The lowest energy per electron in the attractive Hubbard model on the diamond chain with flux π

Spin-½ electrons move on an infinite one-dimensional lattice with sites A, B and C in each cell. Each cell's bonds, with the far end's cell offset in brackets, are A–B, A–C, B–A(1), with t = 1; C–A(1), with t = −1. Coordination numbers are 4 for A, and 2 for B and C.

  H = −Σ_bonds t T_ij + Σ_sites U d_i,

with T_ij = Σ_σ (c†_iσ c_jσ + h.c.), n_i = n_i↑ + n_i↓ and d_i = n_i↑ n_i↓. Here U = −4. What is the least x = x_c for which H + xN ≥ 0 at every electron number N? Then −x_c is the infimum of the energy per electron.

Bounds are rounded outwards (lower ones down, upper ones up), and Lanczos's values of Δ up; a tiny safety margin can shift even round values. Percentages come from the printed bounds.

A lower bound on x_c. A pair of energy Δ shows that x_c ≥ −Δ/2. At wave number k the one-electron levels solve ε³ − 4ε = 0. Apply 2 c†_A↑ c†_A↓ + c†_B↑ c†_B↓ + c†_C↑ c†_C↓, summed over the cells R with phase exp(ikR) at k = 0, to the empty lattice. Lanczos's recursion from this state has the diagonal elements −4, 0, 0 and squared couplings 12, 4. Two vectors give Δ = −2 − √(4 + 12) ≤ −6.0000, and three give −6.1722.
A larger basis has every configuration, up to translation, that H reaches in a few steps from a pair within one site. With 113 of them, the lowest Δ is about −6.172 at k = 0, −6.155 at π/6, −6.104 at π/3, −6.025 at π/2, −5.930 at 2π/3, −5.844 at 5π/6 and −5.806 at π. At k = 0 the proved bounds are:
steps | configurations | x_c is at least
1 | 11 | 3.0000
2 | 23 | 3.0861
Going on to 113 configurations adds nothing at this precision.
One electron at k = 0 has energy at most −2.0000, so x_c ≥ 2, which is no better.

An upper bound. Spread the terms of one cell of H + xN over equivalent places in a cluster operator h. The whole is then a positive sum of symmetric copies of h, so if the empty state is lowest in each, it is an exact ground state. The table has the least x for which this was proved, with each type of term's total shared equally and with the shares optimized. The equivalent sites are B ~ C. Symmetries may change signs of c, so within a type a hopping on a bond of opposite t counts with a minus sign. Sites are named by position, so B1 is site B of cell 1.
row | sites | bonds | equal weights | optimized | excess over 3.0861 | seconds
(a) | A0 B0 | 1 | 4.001 | 4.001 | 30% | <0.1
(b) | A0 B0 C0 | 2 | 3.821 | 3.821 | 24% | <0.1
(c) | A0 B0 A1 | 2 | 3.696 | 3.696 | 20% | <0.1
(d) | A0 B0 C0 A1 | 4 | 3.237 | 3.237 | 4.9% | <0.1
(e) | A0 B0 C0 A1 B1 | 5 | 3.430 | 3.176 | 2.9% | 0.2
(f) | A0 B0 C0 A1 B1 C1 | 6 | 3.583 | 3.146 | 1.9% | 0.5
(g) | A0 B0 C0 A1 B1 C1 A2 | 8 | 3.452 | 3.105 | 0.61% | 2

Row (a), with sites numbered from 1 as listed, has bonds 12. At x = 4.01, take
  h = −4 T_12 − 4 d_1 − 8 d_2 + 4.01 n_1 + 8.02 n_2.
With 1, 2, … electrons the lowest levels are all positive: about 1.54, 0.03, 8.05, 12.06. So x_c ≤ 4.01. The table's 4.001 has a separate certificate, not shown, with less rounded coefficients.

Row (b) has bonds 12 13. At x = 3.83, take
  h = −4(T_12 + T_13)/2 − 4 d_1 − 8(d_2 + d_3)/2 + 3.83 n_1 + 7.66(n_2 + n_3)/2.
The levels are all positive: about 1.00, 0.02, 2.93, 3.68, 8.32, 10.98. So x_c ≤ 3.83. The table's 3.821 has a separate certificate.

Row (e) has bonds 12 13 24 34 45. At x = 3.18, take
  h = −0.744 T_12 − 0.743 T_13 − 1.097 T_24 + 1.097 T_34 − 0.319 T_45 + 0.203 d_1 − 4.203 d_4 − 4.115 d_2 − 4.113 d_3 + 0.228 d_5 + 0.364 n_1 + 2.816 n_4 + 3.154 n_2 + 3.153 n_3 + 0.053 n_5.
The levels are all positive: about 0.003, 0.005, 0.04, 0.07, 0.21, 0.53, 2.58, 3.70, 5.98, 7.08. So x_c ≤ 3.18. The table's 3.176 has a separate certificate.

Row (f) has bonds 12 13 24 34 45 46. At x = 3.15, take
  h = −0.703 T_12 − 0.703 T_13 − 1.046 T_24 + 1.046 T_34 − 0.502(T_45 + T_46)/2 + 0.217 d_1 − 4.217 d_4 − 3.914 d_2 − 3.913 d_3 − 0.173(d_5 + d_6)/2 + 0.333 n_1 + 2.817 n_4 + 2.991 n_2 + 2.991 n_3 + 0.318(n_5 + n_6)/2.
The levels are all positive: about 0.002, 0.005, 0.02, 0.06, 0.21, 0.30, 0.57, 0.70, 2.62, 3.69, 5.85, 6.90. So x_c ≤ 3.15. The table's 3.146 has a separate certificate.

Row (g) is best, and equal weights reach only 3.237. Result: 3.0861 ≤ x_c ≤ 3.105. So no larger complex can lie more than 0.0189 per electron below the best of the trial states. The upper bound comes from row (g), by a separate certificate that is not shown.